7 repelling beads joined by 8 springs into two beads bridged by strands of 2, 3 and 3 springs

Classical beads a to g move in three dimensions. Each of the springs ab, ae, bc, bg, cd, de, df, fg has the energy r²/2, and each of the 21 pairs of beads adds 1/r³, r being their distance. Springs can cross. Enclose the lowest energy E₀.

Bounds are rounded outwards (lower ones down, upper ones up), the best c down, and energies in other dimensions up. Gaps come from the printed bounds.

For any w > 0, 1/r³ ≥ m(w) − wr²/2 with m = (5/2)(w/3)^(3/5), and equality at w = 3/r⁵. Giving each pair a weight w leaves Σ m(w) plus a quadratic form in the positions, with the matrix Ω = L − L(w), where L is the springs' graph Laplacian and L(w) that of the weights. So Ω ⪰ 0 proves E₀ ≥ Σ m(w).

Equal weights. The degrees are 2, 3, 2, 3, 2, 2, 2, and det(λ − L) = λ(λ − 1)(λ − 3)(λ² − 6λ + 7)². Its lowest nonzero root, 1, must cover the eigenvalue 7w of L(w), so w = 0.1428 (rounded down) and E₀ ≥ 8.44.

Paths. There are 8, 11, 2 pairs at graph distances D = 1, 2, 3. Try w = c/D⁵. By Cauchy–Schwarz a pair's r² is at most D times the sum of r² along a shortest path, so it loads each spring there by c/D⁴, shared equally among such paths. The loads, divided by c, are
ab bg de df: 1 + 3/16 + 1/81 = 1.1998
bc cd: 1 + 3/16 = 1.1875
ae fg: 1 + 2/16 + 1/81 = 1.1373
Loads up to 1 keep Ω ⪰ 0, so c ≈ 0.833. The unrounded c gives m ≈ 1.1593, 0.1449, 0.0429 and E₀ ≥ 10.95. Testing Ω directly allows c = 0.8824, for 11.33.

Free weights. E is convex in the Gram matrix of the beads, so its minimum in 6 dimensions is easy to find, and its unrounded distances give the best w, here rounded down.
pairs | D | r | w | m
ab bg de df | 1 | 1.339 | 0.698 | 1.04227
ae fg | 1 | 1.313 | 0.767 | 1.10292
bc cd | 1 | 1.335 | 0.707 | 1.05031
ac ce cf cg | 2 | 2.023 | 0.0885 | 0.30188
ad be bf dg | 2 | 2.079 | 0.0771 | 0.27791
ag ef | 2 | 2.312 | 0.0454 | 0.20226
bd | 2 | 1.928 | 0.112 | 0.34769
af eg | 3 | 2.659 | 0.0225 | 0.13273
Ω has the diagonal 0.302, 0.631, 0.232, 0.631, 0.302, 0.302, 0.302, and exact elimination finds only the positive pivots 0.302, 0.328, 0.08, 0.005, 0.0006, 0.003. So E₀ ≥ 11.8123. Weights of 14 digits (<0.01 s) give 11.817873, and with the best of 150 descents in 3D,
11.817873 ≤ E₀ ≤ 11.817874.

Relative to the upper bound, the gap is 29% with equal weights, 7.3% with paths, 4.1% with the best c and under 0.0001% with free weights. The relaxed optimum spans 3 dimensions (numerically), with Σx² = 5.34, 3.58, 1.99 along its principal axes. The best energies found in 1D (21.2198) and in 2D (12.4691) obey the same bound.